A particle in a floor plan of ten rectangles

· A B C ·
· · D E F
G H I J ·

The columns are 1, 4, 1, 4 and 2 wide, and the rows, from the top, 4, 4 and 2 high. Bound the lowest eigenvalue λ of the continuum −∇² in the lettered region, with ψ = 0 on its walls. How much does λ rise when one rectangle is removed?

Bounds, including those on each rise, are rounded outwards (lower ones down, upper ones up). Gaps and rises come from the printed bounds.

Enlarging the region lowers λ, so the enclosing 12×10 box gives λ ≥ π²(1/144 + 1/100) ≥ 0.1672. Rounding it into a disc of the same area 84 also lowers it (Faber–Krahn), so λ ≥ 2.4048²π/84 ≥ 0.2162. Along a wall-to-wall chord of length ℓ, the kinetic energy is at least π²/ℓ² per unit probability. Summed over the axis-parallel chords through a point, 1/ℓ² is 1/100 + 1/100 = 1/50 in I and J; 1/100 + 1/81 = 181/8100 in B and C; 1/100 + 1/49 = 149/4900 in D and E; 1/81 + 1/16 = 97/1296 in A; 1/49 + 1/16 = 65/784 in F; 1/100 + 1/4 = 13/50 in G and H. So λ ≥ π²/50 ≥ 0.1973.

The inscribed 5×10 rectangle BCDEIJ gives λ ≤ π²/20 ≤ 0.4935. A better trial state mixes the normalized ground states of three rectangles, each extended by zero: u₁ on BCDEIJ (5×10, level 0.4935), u₂ on ABC (9×4, level 0.7387) and u₃ on DEF (7×4, level 0.8183). Where they overlap, (∫uᵢuⱼ, ∫∇uᵢ·∇uⱼ) is (0.308, 0.0680) for u₁u₂; (0.633, 0.191) for u₁u₃. These are rounded to the safe side, and ψ = 10u₁ + 2u₂ + 3u₃ has ∫ψ² ≥ 163.3 and ∫|∇ψ|² ≤ 73.8495, so λ ≤ 0.4523.

Hersch's method gives each shared edge its own number p, and adds p∫ψ² over that edge to the energy on one side and −p∫ψ² on the other, which changes nothing in total. Each rectangle then separates into intervals with these Robin coefficients at their ends (∞ at walls), and λ is at least the lowest rectangle's level. The table gives each interval's two coefficients and its ground state, with rounded constants and coordinates measured within the rectangle, and adds up the exact levels, each rounded down.

rectangle | x ends: ground state | y ends: ground state | level ≥
A | (∞, −0.53): sinh(0.513x) | (∞, ∞): sin(πy/4) | −0.263 + 0.616 = 0.353
B | (0.53, −0.31): sin(0.228x + 0.41) | (0.43, ∞): sin(0.557(4−y)) | 0.051 + 0.310 = 0.361
C | (0.31, ∞): sin(0.526(4−x)) | (−0.13, ∞): sin(0.286(4−y)) | 0.276 + 0.081 = 0.357
D | (∞, −0.8): sin(0.759x) | (−0.13, −0.43): cosh(0.468y − 0.29) | 0.576 − 0.219 = 0.357
E | (0.8, 0.66): sin(0.489x + 0.55) | (0.51, 0.13): sin(0.338y + 0.59) | 0.239 + 0.114 = 0.353
F | (−0.66, ∞): sinh(0.506(2−x)) | (∞, ∞): sin(πy/4) | −0.256 + 0.616 = 0.360
G | (∞, −1.62): sinh(1.45x) | (∞, ∞): sin(πy/2) | −2.107 + 2.467 = 0.360
H | (1.62, −1.45): sinh(1.45x + 1.4) | (∞, ∞): sin(πy/2) | −2.103 + 2.467 = 0.364
I | (1.45, −0.78): sinh(0.615x + 0.45) | (∞, 0.13): sin(0.860y) | −0.379 + 0.740 = 0.361
J | (0.78, ∞): sin(0.618(4−x)) | (∞, −0.51): sinh(0.123y) | 0.381 − 0.016 = 0.365

Hence λ ≥ 0.353, set by A and E. Subdividing tightens this. Each row below uses the optimal p on its grid for the lower bound, and Rayleigh–Ritz with piecewise biquadratic functions for the upper one. Graded parts grow as 1:3:5:… from both ends.

parts per side | numbers p | functions | lower | upper | gap/upper | time
1 | 11 | 23 | 0.355 | 0.400 | 11% | 9 ms
2 equal | 62 | 125 | 0.367 | 0.394 | 6.9% | 20 ms
4 equal | 284 | 569 | 0.378 | 0.392 | 3.6% | 40 ms
8 equal | 1208 | 2417 | 0.3844 | 0.3902 | 1.5% | 0.1 s
8 graded | 1208 | 2417 | 0.3869 | 0.3897 | 0.72% | 0.1 s
16 graded | 4976 | 9953 | 0.38877 | 0.38956 | 0.20% | 0.7 s

The certificate's 0.353 closes 79% of the gap between Faber–Krahn's 0.2162 and the upper bound 0.38956.

Removing a rectangle can only raise λ. The same method encloses the new level, here for seven of the rectangles, favouring the well-occupied ones, beside the (uncertified) probability that each held before. Rises are measured from [0.38877, 0.38956].

removed | probability | lower | upper | rise
B, which cuts off A | 4.1% | 0.4514 | 0.4532 | 15% to 17%
C | 26% | 0.5559 | 0.5572 | 42% to 44%
D | 2.3% | 0.5068 | 0.5095 | 30% to 32%
E, which cuts off F | 59% | 0.7268 | 0.7274 | 86% to 88%
G | <0.1% | 0.3882 | 0.3896 | at most 0.22%
I, which cuts off GH | 0.2% | 0.4007 | 0.4023 | 2.8% to 3.5%
J | 3.8% | 0.4392 | 0.4405 | 12% to 14%